Two coupled potential curves

(a) A particle on the line with two internal states has H = −d²/dx² + [[V₁, C], [C, V₂]] (ħ²/2m = 1), with V₁ = 4x², V₂ = 9x² − 4x + 4 and C = 2x. Enclose its lowest energy E₀.
(b) As in (a), with V₂ = 9x² − 6x + 4.

Bounds are rounded outwards (lower ones down, upper ones up). Gaps and percentages come from the rounded numbers as printed.

(a) Each channel obeys −d²/dx² ≥ W′ − W² with a W of its own. So with Uᵢ = Vᵢ + Wᵢ′ − Wᵢ², H ≥ E if U₁ > E and (U₁ − E)(U₂ − E) ≥ C² everywhere.

Take W₁ = W₂ = 9x/5 − 1/25, and E = 43/25. Then
  U₁ − E = 19x²/25 + 18x/125 + 49/625 = (19/25)(x + 9/95)² + 34/475
  U₂ − E = 144x²/25 − 482x/125 + 2549/625
  (U₁ − E)(U₂ − E) − C² = 2736x⁴/625 − 6566x³/3125 − 15689x²/15625 + 22264x/78125 + 124901/390625 = (x − 11/20)²[(2736/625)(x + 4241/13680)² + 14887/85500] + (1/16)(x + 473/500)² + 41937/500000
so E₀ ≥ 43/25 = 1.72.

Take W₁ = 11x/6 and W₂ = 2x − 2/3, and E = 7/4. Then
  U₁ − E = 23x²/36 + 1/12
  U₂ − E = 5x² − 4x/3 + 137/36
  (U₁ − E)(U₂ − E) − C² = 115x⁴/36 − 23x³/27 − 1493x²/1296 − x/9 + 137/432 = (115/36)(x² − 2x/15 − 1/4)² + (175/783)(x − 29/40)² + 10331x²/62640
so E₀ ≥ 7/4 = 1.75.

Upper bound. Put exp(−a(x − bᵢ)²/2) in channel i, with overlap exp(−a(b₁ − b₂)²/4). For a = 2, b₁ = 0 and b₂ = 1, the channels' energies are 1 + 1 = 2 and 1 + 9/4 + 9 = 49/4, and their coupling is e^(−1/2). So E₀ ≤ 57/8 − √((41/8)² + 1/e) < 1.965.

So 1.750 ≤ E₀ ≤ 1.965, a gap of 11% of the height above the lower adiabatic curve's minimum (1.90). Numerically (uncertified) E₀ ≈ 1.9025. On the same scale the lower bounds 1.720 and 1.750 miss it by 9.6% and 8.0%, and the upper by 3.3%.

(b) Take W₁ = 7x/4 and W₂ = 5x/2 − 1, and E = 17/10. Then
  U₁ − E = 15x²/16 + 1/20
  U₂ − E = 11x²/4 − x + 19/5
  (U₁ − E)(U₂ − E) − C² = 165x⁴/64 − 15x³/16 − 3x²/10 − x/20 + 19/100 = (x − 2/5)²[(165/64)(x + 12/55)² + 23/440] + (1/80)(x − 18/5)²
so E₀ ≥ 17/10 = 1.7.

For a = 2, b₁ = 0 and b₂ = 1, the channels' energies are 1 + 1 = 2 and 1 + 9/4 + 7 = 41/4, and their coupling is e^(−1/2). So E₀ ≤ 49/8 − √((33/8)² + 1/e) < 1.956.

So 1.700 ≤ E₀ ≤ 1.956, a gap of 14% of the height above the lower adiabatic curve's minimum (1.89). Numerically (uncertified) E₀ ≈ 1.8889. On the same scale the lower bound misses it by 10%, and the upper by 3.6%.